Ground-state conditions on ⟨X⟩ for the transverse-field Ising antiferromagnet on the line graph of the Cairo pentagonal lattice, J = (1, 1, 1, 1), h = 6

Spins 1/2 with Pauli matrices X, Y, Z sit on the infinite line graph of the Cairo pentagonal lattice (a site on each of its bonds, with two sites joined if those bonds meet). Its 2D cell has ten sites (A1 to A8, B1, B2), and B2(−1,0) is B2 shifted by (−1,0) cells. Each cell's 24 bonds form four symmetry classes:
class 1, J₁ = 1: A1–A5, A1–A8, A2–A3, A2–A6, A3–A4, A4–A6, A5–A7, A7–A8 (making squares)
class 2, J₂ = 1: A1–A7, A2–A4, A3–A6, A5–A8 (making dimers)
class 3, J₃ = 1: A1–B1, A2–B1, A3–B2(−1,0), A4–B1(0,−1), A5–B2, A6–B2, A7–B1(1,0), A8–B2(0,1) (making four-arm stars)
class 4, J₄ = 1: A1–A2, A3–A5(−1,0), A4–A7(−1,−1), A6–A8(0,−1) (making dimers)
H = Σ J ZᵢZⱼ − h Σ Xᵢ counts each bond once, with h = 6. Bound x(B), the mean of ⟨X⟩ over the B sites, from both sides, for every periodic state that has the least energy per site, e.

Bounds and ranges are rounded outwards (lower ends down, upper ends up). Widths and percentages come from the printed numbers.

Let z₁, z₂, z₃, z₄ be the means of ⟨ZZ⟩ over each class and x(A), x(B) those of ⟨X⟩ over each letter's sites. Then e = 0.8 z₁ + 0.4 z₂ + 0.8 z₃ + 0.4 z₄ − 4.8 x(A) − 1.2 x(B). A ground state is stationary, ⟨[H, O]⟩ = 0 for any local O. It is also stable, ⟨P†[H, P]⟩ ≥ 0, as no local operator P can lower its energy (Bratteli–Kishimoto–Robinson). Both conditions are linear in the state, so they survive averaging over symmetries.

Call B1 site 0 and its neighbours A1, A2, A4(0,1), A7(−1,0) sites 1 to 4. Then
  [H, Z₀]/2i = 6Y₀
  [H, Y₀]/2i = −6Z₀ − X₀Z₁ − X₀Z₂ − X₀Z₃ − X₀Z₄
For P = aZ₀ + ibY₀, stability reads a²(6x(B)) + 2ab(6) + b²(6x(B) − 4z₃) ≥ 0 for all real a and b. So x(B) > 0 and, since |⟨ZZ⟩| ≤ 1, the determinant gives 6x(B)² + 4x(B) ≥ 6. That alone proves x(B) ≥ 0.720.
Stationarity of Y₀Z₁, with equivalent strings merged, is
  −x(B) + 6⟨Y₀Y₁⟩ − 6z₃ − ⟨X₀Z₁Z₂⟩ − ⟨X₀Z₁Z₃⟩ − ⟨X₀Z₁Z₄⟩ = 0.

Any state bounds e from above. These repeat a unit along the given cell vectors, perhaps with commuting or disjoint gates on top, so that interval arithmetic can evaluate them on the infinite lattice.
optimized unit | repeated by | e ≤
ten unentangled spins | (1,0) (0,1) | −6 + 10⁻⁶
ten spins with 24 commuting gates exp(−iθSᶻSᶻ), one a bond, in local axes | (1,0) (0,1) | −6.0878
one 16-site and one 4-site cluster | (1,1) (1,−1) | −6.0627
one 16-site and one 4-site cluster joined by five 4-site gates | (1,1) (1,−1) | −6.0863

The matrix ⟨P†Q⟩ over any list of operators is positive semidefinite in every state. A ground state averaged over symmetries keeps its energy, so entries can be equated under translations and 8 point operations, and many vanish or coincide by spin symmetries and time reversal. Optimizing over the remaining entries, or moments, is a semidefinite program, whose dual certificate is verified in interval arithmetic. Lists are centred on A1 and B1, with 1 included, and reach is the sum of an operator's sites' distances from the centre, in bonds. This positivity uses X, Y, Z to reach 2 (51+51); H's own bond strings to reach 4 (29+32); other Pauli strings on bonds to reach 2 (72+48). Stability uses X, Y, Z to reach 1 (18+15); bond strings to reach 1 (45+36). The equations come from those short products O of two listed operators whose commutator needs no new moment. Each row minimizes and maximizes x(B), and also e where no trial energy is assumed.
row | constraints | moments | equations | x(B) | width, of the possible 2 | e | seconds for x(B)
1 | positivity, and e at most the unentangled state's | 1286 | 0 | 0.900 to 1.000 | 5.0% | ≥ −6.0893 | 2
2 | positivity, and e at most the best trial state's | 1286 | 0 | 0.982 to 0.993 | 0.55% | ≥ −6.0893 | 3
3 | positivity and stationarity, with no trial state | 1286 | 33 | −1.000 to 1.000 | 100% | −6.0893 to 6.1165 | 2
4 | row 3, and stability for P on one site | 1286 | 33 | 0.970 to 0.989 | 0.95% | −6.0893 to −6.0017 | 2
5 | row 3, and stability for sums of one-site operators | 1286 | 33 | 0.987 to 0.989 | 0.10% | −6.0893 to −6.0852 | 3
6 | row 5, with bond strings in those sums | 1390 | 75 | 0.987 to 0.989 | 0.10% | −6.0893 to −6.0888 | 5
7 | row 6 without stationarity | 1390 | 0 | 0.987 to 0.989 | 0.10% | −6.0893 to −6.0888 | 5
8 | row 6, and e at most the best trial state's | 1390 | 75 | 0.987 to 0.989 | 0.10% | ≥ −6.0893 | 4
9 | row 8 with longer lists | 3283 | 369 | 0.988 to 0.989 | 0.050% | ≥ −6.0892 | 48

Row 9 takes X, Y, Z to reach 3 (102+99) for positivity and X, Y, Z to reach 2 (51+51) for stability. The trial energy alone (row 2) leaves a window of 0.011, stability and stationarity alone (row 6) leave 0.002, and together (row 8) they leave 0.002. With no wavefunction at all, the conditions prove e ≤ −6.0888, which beats every trial state here.

The rows' certificates aren't printed. Row 9 gives the best lower bound on e, and row 6 the best upper one. So −6.0892 ≤ e ≤ −6.0888. Diagonalizing 10 sites with periods (1,0) (0,1) gives an uncertified −6.0871, which the upper bound rules out for the infinite lattice.
The result is 0.988 ≤ x(B) ≤ 0.989, from row 9. The unentangled state has 1.000, which is ruled out, and the best trial state has 0.989. Row 8 also bounds other symmetry-averaged means:
mean | proved range
z₁ | −0.067 to −0.066
z₂ | −0.068 to −0.065
z₃ | −0.075 to −0.073
ZZ on A1–B2 (2 steps apart) | 0.004 to 0.008
ZZ on A1–A4(0,1) (2 steps apart) | 0.004 to 0.010
ZZ on A1–A5(−1,0) (3 steps apart) | −0.009 to 0.006

At other fields, row 6 needs no trial state to give:
h | x(B) | e | width of e's range, relative to its lower end
2 | 0.892 to 0.936 | −2.2240 to −2.2062 | 0.80%
4 | 0.974 to 0.977 | −4.1274 to −4.1255 | 0.046%
8 | 0.992 to 0.994 | −8.0688 to −8.0685 | 0.0037%
10 | 0.995 to 0.996 | −10.0560 to −10.0558 | 0.0020%
14 | 0.997 to 0.998 | −14.0408 to −14.0406 | 0.0014%